The order of the low levels of LiH₂³⁺ (triangle with sides R and 3R/2 at 120°, R = 1.25 bohr)

Two electrons move in the continuum around fixed nuclei: Li is a distance R from H(1) and H(2) is 3R/2 from it, at an angle of 120°, where R = 1.25. In atomic units Ĥ = h₁ + h₂ + 1/r₁₂, with h = −∇²/2 − 3/r_Li − 1/r_H(1) − 1/r_H(2). Energies omit the nuclear repulsion, 3/1.25 + 1/1.875 + 3/2.724 ≈ 4.035. The point group is Cs, with Li at (0.76, 0, 0), H(1) at (−0.37, −0.53, 0) and H(2) at (−1.91, 0.53, 0). Levels are numbered 1¹A′, 2¹A′, … in each sector. How much of their order can be proved?

Bounds are rounded outwards (lower ones down, upper ones up). Gaps come from the printed numbers.

The states of h below −1.02 are counted by the eigenvalues above 1 of its Birman–Schwinger kernel. Expanding that in 1518 Sturmians, with a bound on the rest, shows that eigenvalue number 14 is at most 0.968, so there are only 13: 9×a′ + 4×a″. Gaussian orbitals |i⟩ approximate those, and 8×a′ + 3×a″ more allow for correlation. Bounds on their residuals prove h ≥ Σ eᵢ|i⟩⟨i| − 1.02(1 − P), where P projects on all 24. These are the main ones used below, with their radius about the centre of charge, their mean inverse distance from each kind of centre (which shows where they sit) and their e:

orbital | √⟨r²⟩ | ⟨1/r_Li⟩ | ⟨1/r_H(1)⟩ | ⟨1/r_H(2)⟩ | e
1a′ | 0.923 | 2.98 | 0.84 | 0.37 | −5.686
2a′ | 1.25 | 0.88 | 1.39 | 0.60 | −2.806
3a′ | 1.67 | 0.76 | 0.71 | 0.56 | −2.171
1a″ | 1.63 | 0.83 | 0.67 | 0.38 | −2.095
4a′ | 2.2 | 0.77 | 0.53 | 0.40 | −1.872
5a′ | 2.2 | 0.63 | 0.54 | 0.90 | −1.742

Without repulsion a configuration has its bare energy, the sum of its e. A state with an electron outside P is only known to lie above −5.686 − 1.02 = −6.706, a ceiling on every bound from these orbitals. Bazley's projection restores part of the repulsion: by Cauchy–Schwarz, 1/r₁₂ is at least the operator that is (Q r₁₂ Q)⁻¹ on a set Q of configurations and 0 elsewhere, so that replacement lowers every level. Here Q holds all 576 products, and the true Ĥ in the same space gives upper bounds (14 s). Each gap is relative to the level's distance below the one-electron ion at −5.685.

level | leading configuration (uncertified) | its bare energy | lower | upper | gap
1¹A′ | (1a′)² 96% | −5.686 − 5.686 = −11.372 | −9.804 | −9.655 | 3.8%
1³A′ | 1a′ 2a′ 95% | −5.686 − 2.806 = −8.492 | −7.828 | −7.816 | 0.56%
2¹A′ | 1a′ 2a′ 87% | −5.686 − 2.806 = −8.492 | −7.727 | −7.689 | 1.9%
2³A′ | 1a′ 3a′ 85% | −5.686 − 2.171 = −7.857 | −7.251 | −7.239 | 0.77%
3¹A′ | 1a′ 3a′ 79% | −5.686 − 2.171 = −7.857 | −7.205 | −7.182 | 1.5%
1³A″ | 1a′ 1a″ 94% | −5.686 − 2.095 = −7.781 | −7.110 | −7.095 | 1.1%
1¹A″ | 1a′ 1a″ 88% | −5.686 − 2.095 = −7.781 | −7.056 | −7.032 | 1.8%
3³A′ | 1a′ 4a′ 86% | −5.686 − 1.872 = −7.558 | −6.965 | −6.927 | 3.1%
4³A′ | 1a′ 5a′ 85% | −5.686 − 1.742 = −7.428 | −6.924 | −6.891 | 2.7%
4¹A′ | 1a′ 4a′ 74% | −5.686 − 1.872 = −7.558 | −6.915 | −6.849 | 5.7%
5¹A′ | 1a′ 5a′ 72% | −5.686 − 1.742 = −7.428 | −6.863 | −6.781 | 7.5%

The same calculation puts every other level at −6.706 or above, so exactly 6·1 + 5·3 = 21 states lie lower, counting each level's spin and spatial degeneracy. The proved order is 1¹A′ < 1³A′ < 2¹A′ < 2³A′ < 3¹A′ < 1³A″ < 1¹A″ < 3³A′ < {4³A′, 4¹A′, 5¹A′}, with chains of overlapping enclosures in braces. Within braces, 4³A′ lies below 5¹A′.

Separate Temple–Lehmann bounds with correlated Gaussians narrow 1¹A′ to [−9.66711749, −9.66710902], 1³A′ to [−7.819020, −7.818725] and 1³A″ to [−7.100157, −7.099310].

Where one configuration makes up at least half of both a triplet and a singlet of the same symmetry, the best of these enclosures test Hund's rule. The means are those of the pure configuration in each spin:

configuration | levels | ⟨r₁₂⟩ | ⟨1/r₁₂⟩ | singlet − triplet | lower level
1a′ 2a′ | 1³A′, 2¹A′ | 1.64, 1.52 | 0.716, 0.896 | [0.091725, 0.130020] | triplet
1a′ 3a′ | 2³A′, 3¹A′ | 1.78, 1.69 | 0.684, 0.791 | [0.034, 0.069] | triplet
1a′ 1a″ | 1³A″, 1¹A″ | 1.62, 1.51 | 0.739, 0.866 | [0.043310, 0.068157] | triplet
1a′ 4a′ | 3³A′, 4¹A′ | 1.90, 1.84 | 0.645, 0.768 | [0.012, 0.116] | triplet
1a′ 5a′ | 4³A′, 5¹A′ | 2.42, 2.40 | 0.513, 0.603 | [0.028, 0.143] | triplet